An electron in a layer with image forces, an electric field and a Robin wall: Temple and Lehmann bounds

In effective atomic units, H = −½ d²/dz² − 0.25/z − 10z acts in the 1D continuum region 0 < z < 1, with ψ = 0 at z = 0 and ∂ψ/∂z = 0.25ψ at z = 1. The 1/z term is the attraction to an image charge. The electric force is 10, towards the right wall. Enclose E, the lowest level.

Bounds, including intermediate ones, are rounded outwards (lower ones down, upper ones up). Gaps and percentages come from the printed numbers.

If E < ρ ≤ E₂, the second level, then (H − E)(H − ρ) ≥ 0. That gives Temple's E ≥ ⟨H⟩ − variance/(ρ − ⟨H⟩) whenever ⟨H⟩ < ρ. A polynomial with one node whose local energy Hψ/ψ is proved to exceed 5.1 shows that E₂ does too. Rounding down, take ρ = 5.

Put z = x and write ψ = f(x). On 0 < x < 1,
  Hf = [−2x f″ − (1 + 40x²)f]/(4x).
The measure is dx, and f needs f(0) = 0 and f′(1) = (1/4)f(1). The first three basis functions are
  f₁ = 7x − 3x²,  Hf₁ = 5/4 + (3/4)x − 70x² + 30x³
  f₂ = 11x² − 7x³,  Hf₂ = −11 + (73/4)x + (7/4)x² − 110x³ + 70x⁴
  f₃ = 15x³ − 11x⁴,  Hf₃ = −45x + (249/4)x² + (11/4)x³ − 150x⁴ + 110x⁵
i, j | ⟨fᵢ, fⱼ⟩ | ⟨fᵢ, Hfⱼ⟩ | ⟨Hfᵢ, Hfⱼ⟩
1, 1 | 229/30 | −787/16 | 119087/336
1, 2 | 127/20 | −1757/40 | 399803/1344
2, 2 | 83/15 | −9013/240 | 2758909/10080
1, 3 | 113/21 | −4385/112 | 287367/1120
2, 3 | 271/56 | −20729/630 | 4612837/20160
3, 3 | 1093/252 | −18929/672 | 145339/720

Alone, f₁ has ⟨H⟩ = −11805/1832 ≈ −6.444 and variance 4.909. Subtracting 4.909/11.44 ≈ 0.429 gives E ≥ −6.873.
The 2×2 secular equation 110320ε² + 56840ε − 4735299 = 0 has roots −6.8142 and 6.2991 (rounded up), so E ≤ −6.8142. Lehmann's vector, which maximizes the Temple bound, is near
  f = 3f₁ + f₂ = 21x + 2x² − 7x³,
  Hf = −29/4 + (41/2)x − (833/4)x² − 20x³ + 70x⁴,
with ⟨H⟩ = −17851/2696 ≈ −6.6213 and variance 2.880. Subtracting 2.880/11.62 ≈ 0.2478 gives E ≥ −6.870.
The 3×3 secular equation ε³ − 27.5906ε² − 85.6444ε + 1033.56 ≈ 0 has roots −6.8596, 5.1408 and 29.310 (rounded up), so E ≤ −6.8596. Lehmann's vector is near
  f = 2f₁ + 3f₃ = 14x − 6x² + 45x³ − 33x⁴,
  Hf = 5/2 − (267/2)x + (187/4)x² + (273/4)x³ − 450x⁴ + 330x⁵,
with ⟨H⟩ ≈ −6.859114 and variance 0.01793. Subtracting 0.01793/11.86 ≈ 0.001512 gives E ≥ −6.86063.

More polynomials close the gap, which is given relative to Δ = E₂ − E ≈ 12.0:
functions | Ritz upper | Temple with Ritz's vector | Lehmann lower | gap/Δ | seconds
1 | −6.44 | −6.88 | −6.88 | 0.037 | 0.002
2 | −6.814 | −6.986 | −6.868 | 0.0045 | 0.002
3 | −6.85965 | −6.86119 | −6.86053 | 7.3e-5 | 0.003
4 | −6.85975 | −6.86016 | −6.85996 | 1.8e-5 | 0.004
6 | −6.85978734 | −6.85978817 | −6.85978775 | 3.4e-8 | 0.007

At ρ = 5, raising the lower bound from −6.86053 to −6.85978775 closes 84% of the 3-function gap.

The lowest level of H + gz is concave in g, with slope ⟨z⟩. Local-energy bounds put it above −6.782586 at g = 0.1, above −6.937038 at g = −0.1 and below −6.859787 at g = 0. The two chords give 0.77201 ≤ ⟨z⟩ ≤ 0.77251.